Intermediate Hamiltonians for the soft-core Coulomb potential in two dimensions

In the continuum in two dimensions, H = −½∇² + V(r) in atomic units, with V(r) = −1/√(r² + 100). Bound the lowest level E with |m| = 1 and with |m| = 2, by splitting off a solvable Coulomb Hamiltonian H₀ and projecting the rest on N functions. Errors, in brackets, are relative to the binding energy.

Bounds are rounded outwards (lower ones down, upper ones up), and the Sturmians' κ and Z in the safe direction. Errors come from the printed numbers.

Write H = H₀ + W with W > 0. By Cauchy–Schwarz, W ≥ Σ|i⟩(B⁻¹)ᵢⱼ⟨j| for any N functions, where Bᵢⱼ = ⟨i|1/W|j⟩. Bazley takes H₀'s lowest eigenstates, so the levels are bounded below by those of an N×N matrix, but capped at the first level of H₀ that is left out. Ritz's upper bound uses ⟨i|W|j⟩ in place of B⁻¹. Integrals and eigenvalues are enclosed in interval arithmetic, and errors are measured from the middle of a validated node count's interval. The tables give that matrix's lowest eigenvalue, the cap, and the resulting bounds.

For |m| = 1, −0.054359512 < E < −0.054359511, and the next level is between −0.032479 and −0.032478. The base potential −1.05/r leaves W = 1.05/r − 1/√(100 + r²). H₀'s levels begin −0.245, −0.0882 and −0.045, and its first two reduced radial functions are r^(3/2) e^(−7r/10) and (1 − 7r/25)r^(3/2) e^(−21r/50). In the first, ⟨1/W⟩ ≈ 4.08588, whose inverse 0.244745 replaces ⟨W⟩ ≈ 0.394457. For N = 2, with normalized functions, B ≈ [[4.085883, −2.644156], [−2.644156, 25.47547]] and B⁻¹ ≈ [[0.2623680, 0.02723176], [0.02723176, 0.04207989]].
N | matrix's lowest | cap | lower | Ritz | lower, next level
1 | −0.00025 | −0.0882 | −0.0882 (62%) | 0.150 (376%) | −0.0882 (172%)
2 | −0.0562001 | −0.045 | −0.0563 (3.6%) | −0.0509 (6.4%) | −0.0450 (39%)
3 | −0.055097 | −49/1800 | −0.05510 (1.4%) | −0.05404 (0.59%) | −0.0347 (6.8%)
4 | −0.054884 | −441/24200 | −0.05489 (0.98%) | −0.05418 (0.33%) | −0.0336 (3.5%)
6 | −0.054758 | −0.0098 | −0.05476 (0.74%) | −0.05423 (0.24%) | −0.03319 (2.2%)
The cap sets the lower bound on E at N = 1.

The deeper base −2.4/r, tuned for N = 6, has the levels −1.28, −0.4608 and −288/1225. In its lowest state, ⟨1/W⟩ ≈ 0.556839, whose inverse 1.79585 replaces ⟨W⟩ ≈ 2.46095. For N = 2, with normalized functions, B ≈ [[0.556839, −0.226050], [−0.226050, 1.87082]] and B⁻¹ ≈ [[1.88848, 0.228184], [0.228184, 0.562096]].
N | matrix's lowest | cap | lower | Ritz | lower, next level
1 | 0.5159 | −0.4608 | −0.461 (748%) | 1.19 (2290%) | −0.461 (1320%)
2 | 0.01375 | −288/1225 | −0.236 (334%) | 0.048 (188%) | −0.236 (627%)
3 | −0.04672 | −32/225 | −0.1423 (162%) | −0.0419 (23%) | −0.143 (340%)
4 | −0.054130 | −288/3025 | −0.0953 (75%) | −0.05384 (0.96%) | −0.0953 (193%)
6 | −0.0543716 | −0.0512 | −0.054372 (0.023%) | −0.054348 (0.021%) | −0.0512 (58%)
The cap sets the lower bound on E at N = 1, 2, 3 and 4.

Bound Coulomb states are not complete, but the Sturmians Sₙ, which are r^(3/2) e^(−κr) times Laguerre polynomials orthonormal in the weight 1/r, are. With a base −Z/r, they make H₀ + ½κ² diagonal, with entries κ(n + 1.5) − Z for n = 0, 1, …. Projecting W on Sₙ/r then proves E ≥ −½κ² if that diagonal plus B⁻¹ is positive, and no omitted entry is negative. Any Z ≥ 1 keeps W positive, and Z is taken about as large as the omitted entries allow. The Ritz column uses its own κ, at which −½κ² is its result. For N = 1, κ = 0.42 and Z = 1.05 give the entries −0.42 and 0, and B⁻¹ ≈ 0.690235 lifts the first to 0.27. For N = 2, κ = 0.329762 and Z = 1.15 give the entries −0.655357, −0.325595 and 0.004167. Then B ≈ [[1.3954318, −0.38943380], [−0.38943380, 1.9087323]], and the sum [[0.1045349, 0.1550388], [0.1550388, 0.2299451]] has determinant 2.6×10⁻⁷.
N | κ | Z | lower | Sturmian Ritz | time
1 | 0.42 | 1.05 | −0.0882 (62%) | −0.0408 (25%) | 0.1 s
2 | 0.329762 | 1.15 | −0.054372 (0.023%) | −0.0532 (2.1%) | 0.3 s
3 | 0.3297272 | 1.48 | −0.05436002 (0.00094%) | −0.0543582 (0.0024%) | 0.4 s
From below, three Sturmians beat the best result with six bound states.

For |m| = 2, −0.039165133 < E < −0.039165132, and the next level is between −0.0246352 and −0.0246351. With the base −1.05/r, H₀'s levels begin −0.0882, −0.045 and −49/1800, and its first two reduced radial functions are r^(5/2) e^(−21r/50) and (1 − 3r/25)r^(5/2) e^(−3r/10). In the first, ⟨1/W⟩ ≈ 18.06885, whose inverse 0.0553439 replaces ⟨W⟩ ≈ 0.0949643. For N = 2, with normalized functions, B ≈ [[18.06885, −14.19957], [−14.19957, 89.92404]] and B⁻¹ ≈ [[0.0631846, 0.00997724], [0.00997724, 0.0126960]].
N | matrix's lowest | cap | lower | Ritz | lower, next level
1 | −0.03286 | −0.045 | −0.0450 (15%) | 0.0068 (117%) | −0.0450 (83%)
2 | −0.039282 | −49/1800 | −0.03929 (0.32%) | −0.039111 (0.14%) | −0.0273 (11%)
3 | −0.0392037 | −441/24200 | −0.039204 (0.099%) | −0.039151 (0.036%) | −0.024731 (0.39%)
4 | −0.0391902 | −441/33800 | −0.039191 (0.066%) | −0.039153 (0.031%) | −0.024673 (0.15%)
6 | −0.0391835 | −441/57800 | −0.039184 (0.048%) | −0.039154 (0.028%) | −0.024657 (0.089%)
The cap sets the lower bound on E at N = 1.

The deeper base −2.3/r, tuned for N = 6, has the levels −0.4232, −529/2450 and −529/4050. In its lowest state, ⟨1/W⟩ ≈ 1.675477, whose inverse 0.596845 replaces ⟨W⟩ ≈ 0.751810. For N = 2, with normalized functions, B ≈ [[1.675477, −0.6790924], [−0.6790924, 4.280577]] and B⁻¹ ≈ [[0.637860, 0.101193], [0.101193, 0.249667]].
N | matrix's lowest | cap | lower | Ritz | lower, next level
1 | 0.1736 | −529/2450 | −0.216 (452%) | 0.329 (940%) | −0.216 (777%)
2 | −0.01152 | −529/4050 | −0.1307 (234%) | 0.0037 (109%) | −0.131 (432%)
3 | −0.03667 | −529/6050 | −0.0875 (123%) | −0.0349 (11%) | −0.0875 (255%)
4 | −0.0391256 | −529/8450 | −0.0627 (60%) | −0.039075 (0.23%) | −0.0627 (155%)
6 | −0.039165326 | −529/14450 | −0.03916533 (0.00050%) | −0.03916483 (0.00077%) | −0.0367 (49%)
The cap sets the lower bound on E at N = 1, 2, 3 and 4.

With Sturmians, the entries are κ(n + 2.5) − Z. For N = 1, κ = 0.3 and Z = 1.05 give the entries −0.3 and 0, and B⁻¹ ≈ 0.390510 lifts the first to 0.091. For N = 2, κ = 0.279905 and Z = 1.25 give the entries −0.5502375, −0.2703325 and 0.0095725. Then B ≈ [[1.7014907, −0.43816511], [−0.43816511, 2.0426427]], and the sum [[0.07184634, 0.1334425], [0.1334425, 0.2478540]] has determinant 5.0×10⁻⁷.
N | κ | Z | lower | Sturmian Ritz | time
1 | 0.3 | 1.05 | −0.0450 (15%) | −0.0335 (14%) | 0.1 s
2 | 0.279905 | 1.25 | −0.0391735 (0.021%) | −0.03901 (0.40%) | 0.3 s
3 | 0.2798765 | 1.53 | −0.03916543 (0.00076%) | −0.0391554 (0.025%) | 0.4 s
From below, these Sturmians don't beat the best result with six bound states.